Two atoms in a one-dimensional trap with a point barrier

Atoms A and B of masses 6 and 1 move on a continuous line, each in a harmonic trap with ħ = ω = 1, at whose centre sits a fixed point barrier C. Pairs repel by gδ(x − x′), with g(AB) = 10, g(AC) = 3 and g(BC) = 0.5. E is the third level of even parity.

Bounds are rounded outwards (lower ones down, upper ones up). Gaps come from the printed numbers.

In mass-scaled coordinates this is a plane oscillator, where a pair of reduced mass μ makes a δ line of strength γ = g√μ: 10√(6/7) = 9.2582 for AB, 3√6 = 7.3485 for AC and 0.5√1 = 0.50000 for BC. Each ordering fills a wedge of angle φ, with cos²φ = (6/7) × 6/6² = 1/7 (67.792°) for BAC, cos²φ = (6/7) × 1/1² = 6/7 (22.208°) for ABC and φ = 90° for ACB. Free levels are 1, 3, 3, 3, 5, 5, 5, 5, …, and hard cores on all three pairs give 3 + 180°/90.000° in ACB, so 3 ≤ E ≤ 5.

In the free states with (2, 0), (1, 1) and (0, 2) quanta along and across AB, √π V = 9.2582 × [[1, 0, 0], [0, 0, 0], [0, 0, 1/2]] + 7.3485 × [[19/49, −0.1414, 9/49], [−0.1414, 18/49, 0.3888], [9/49, 0.3888, 73/98]] + 0.50000 × [[73/98, −0.3888, 9/49], [−0.3888, 18/49, 0.1414], [9/49, 0.1414, 19/49]] ≈ [[12.480, −1.233, 1.442], [−1.233, 2.883, 2.928], [1.442, 2.928, 10.297]], with eigenvalues 1.617, 10.841 and 13.202, so first order estimates 3 + 10.841/√π = 9.116, beyond even the hard-core value.

Weinstein weakens each line by letting it act on only n Hermite modes. With G their free resolvent, each negative eigenvalue of 1/γ + G(ε) is a level lifted above ε. Take ε = 3.49 and the mode exp(−x²/2), which leaves 2.99 for the motion across. On one line G = Γ(−1.245)/2Γ(−0.745) = −0.4192. Between lines √π G = Σⱼ C(2j, j) 4⁻ʲ cos²ʲφ/(2j + 1 − ε):
AB and AC: −1/2.49 − (1/14)/0.49 + (3/392)/1.51 + (5/5488)/3.51 + 0.000114/5.51 + …, so the whole series gives G = −0.3058
AB and BC: −1/2.49 − (3/7)/0.49 + (27/98)/1.51 + (135/686)/3.51 + (405/2744)/5.51 + …, so G = −0.5439
AC and BC: −1/2.49, so G = −0.2266.
On AB, AC and BC, 1/γ + G = [[0.1080 − 0.4192, −0.3058, −0.5439], [−0.3058, 0.1361 − 0.4192, −0.2266], [−0.5439, −0.2266, 2.0000 − 0.4192]], with eigenvalues −0.737, −0.012 and 1.74. Of four free levels under 3.49, two can stay, so E ≥ 3.49. At 3.54, [[−0.247, −0.294, −0.489], [−0.294, −0.219, −0.222], [−0.489, −0.222, 1.645]] lifts one of four, too few.

Rayleigh–Ritz with polynomials in each wedge's polar coordinates gives upper bounds. Gaps are relative to the shift from 3, about 1.29.
n | trial functions | lower | upper | gap | time
1 | hard cores | 3.49 | 5.00 | 117% | 0.13 s
2 | 19 | 4.26 | 4.50 | 19% | 0.16 s
4 | 61 | 4.29232 | 4.29300 | 0.053% | 0.23 s
8 | 127 | 4.292553 | 4.292595 | 0.0033% | 0.43 s
16 | 271 | 4.292583 | 4.292594 | 0.00085% | 1.2 s
32 | 433 | 4.2925905 | 4.2925937 | 0.00025% | 4.0 s
So 4.2925905 ≤ E ≤ 4.2925937. Eight modes give 3.990 without AB (whose trial ⟨V⟩ is 0.052), 3.876 without AC (whose trial ⟨V⟩ is 0.068) and 4.081 without BC (whose trial ⟨V⟩ is 0.174).

The same methods enclose the other low levels of this symmetry.
level | free | bounds (lower at n = 8) | all cores hard
lowest | 1 | [2.5943, 2.5956] | 1 + 180°/90.000° ≈ 3.000 in ACB
second | 3 | [3.48036, 3.48048] | 1 + 180°/67.792° ≈ 3.655 in BAC
fourth | 3 | [4.5474, 4.5511] | 1 + 360°/90.000° ≈ 5.000 in ACB
fifth | 5 | [5.44841, 5.44883] | 3 + 180°/67.792° ≈ 5.655 in BAC
sixth | 5 | [5.874014, 5.874031] | 1 + 360°/67.792° ≈ 6.310 in BAC

Scaling all couplings:
g(AB), g(AC), g(BC) | lower at n = 16 | upper
1, 0.3, 0.05 | 3.4689564 | 3.4689591
5, 1.5, 0.25 | 4.0779045 | 4.0779082
20, 6, 1 | 4.491991 | 4.492023
100, 30, 5 | 4.84623 | 4.84637